Ground-state energy of soft matter in 3 dimensions with the contact repulsion max(0, 1 − r/3)³

Identical classical particles lie in 3 dimensions at mean density 1, with the pair energy v(r) = max(0, 1 − r/3)³. They may coincide. Bound e₀, the infimum of the energy per particle e over all periodic configurations, with any cell and any number of particles in it.

Bounds are rounded outwards (lower ones down, upper ones up). Unless stated otherwise, gaps come from the printed bounds.

Poisson summation gives, for any smooth and rapidly falling radial h,
e = [ĥ(0) − h(0)]/2 + ½ Σ n (v − h)(r) + ½ Σ m ĥ(k),
where n is the mean number of partners at distance r, m ≥ 0 is the Bragg intensity at |k| > 0 (1 for each reciprocal vector of a lattice), and transforms use exp(−2πik·x). The first term is Cohn and Kumar's bound if h ≤ v and ĥ ≥ 0. Numerically v̂(0) = 5.65487, and v̂ stays above −10⁻⁵ up to k = 4.

The best trial crystal from a wider scan, and four of its rivals, with each pair on a site costing v(0) = 1. Both v and e use the unrounded r, and e covers all shells, with the tail bounded.
crystal | per site | first three r (n) on other sites | v(r) | e, at most
rhombohedral (cos α = 0.62) | 1 | 1.052 (6), 1.207 (6), 1.601 (6) | 0.274, 0.213, 0.101 | 2.45628
A15 | 1 | 1 (1.5), 1.118 (6), 1.225 (6) | 0.296, 0.247, 0.207 | 2.45631
ideal hcp | 1 | 1.122 (12), 1.587 (6), 1.833 (2) | 0.245, 0.104, 0.0589 | 2.45643
bcc | 2 | 1.375 (16), 1.587 (12), 2.245 (24) | 0.159, 0.104, 0.0159 | 2.639
ideal hcp | 2 | 1.414 (24), 2 (12), 2.309 (4) | 0.148, 0.0370, 0.0122 | 2.643

A certificate of degree 3. With x = 0.5πr² and y = πk²/0.5, the transform takes x, x², x³ times e⁻ˣ to 1.5 − y, 3.75 − 5y + y², 13.125 − 26.25y + 10.5y² − y³ times 0.5^(−3/2) e⁻ʸ. So
h = (0.759 − 0.122x + 0.372x² − 0.028x³) e⁻ˣ has
ĥ = 0.5^(−3/2) (1.6035 − 1.003y + 0.078y² + 0.028y³) e⁻ʸ.
Interval arithmetic proves h ≤ v and ĥ ≥ 0. It's nearly tight at r = 1.21 (v = 0.2124, h = 0.2111), r = 2.98 (v = 2.963×10⁻⁷, h = −3.987×10⁻⁶) and k = 0.65 (ĥ = 0.0029). With ĥ(0) = 4.5354 it gives e₀ ≥ 1.88.

Higher degrees, verified in the same way, with the best of five widths. Gaps are relative to the correlation energy, 0.3711, by which the upper bound undercuts the 2.8274 of uncorrelated particles. The shells (uncertified) are the first with a weight over 0.001 in the relaxed optimum, the cheapest n, m ≥ 0 that obey Poisson's formula to that degree. No configuration need have them.
degree | x/πr² | r (n) | k (m) | lower bound | gap | seconds (for that width)
3 | 0.5 | 1.205 (17.9), 2.98 (6512) | 0.646 (0.0065) | 1.913 | 146% | 0.05
7 | 0.5 | 1.12 (12.1), 1.627 (5.15), 1.942 (29.9) | 0.982 (2.21), 1.209 (12.8) | 2.44771 | 2.3% | 0.05
15 | 0.5 | 1.118 (12.1), 1.797 (23.1), 2.235 (23.9) | 0.948 (1.66), 1.201 (13) | 2.45310 | 0.86% | 0.08
27 | 0.8 | 1.118 (12), 1.782 (20.8), 2.106 (12.8) | 0.947 (1.66), 1.201 (13) | 2.45360 | 0.72% | 0.1
41 | 1 | 1.118 (12), 1.78 (20.3), 2.049 (6.72) | 0.947 (1.65), 1.201 (13) | 2.45362 | 0.72% | 0.2
So 2.45362 ≤ e₀ ≤ 2.45628.

The gap, from unrounded values, shell by shell in the best trial state:
shell | n or m | share of gap
r = 1.052 | 6 | 12.0%
r = 1.207 | 6 | 9.0%
r = 1.601 | 6 | 3.4%
k = 0.959 | 2 | 0.9%
k = 1.143 | 6 | 18.2%
k = 1.27 | 6 | 23.6%
Farther shells supply 32.9%.

The last h also proves e₀ ≥ 2.780205ρ − 0.326585 at every density ρ.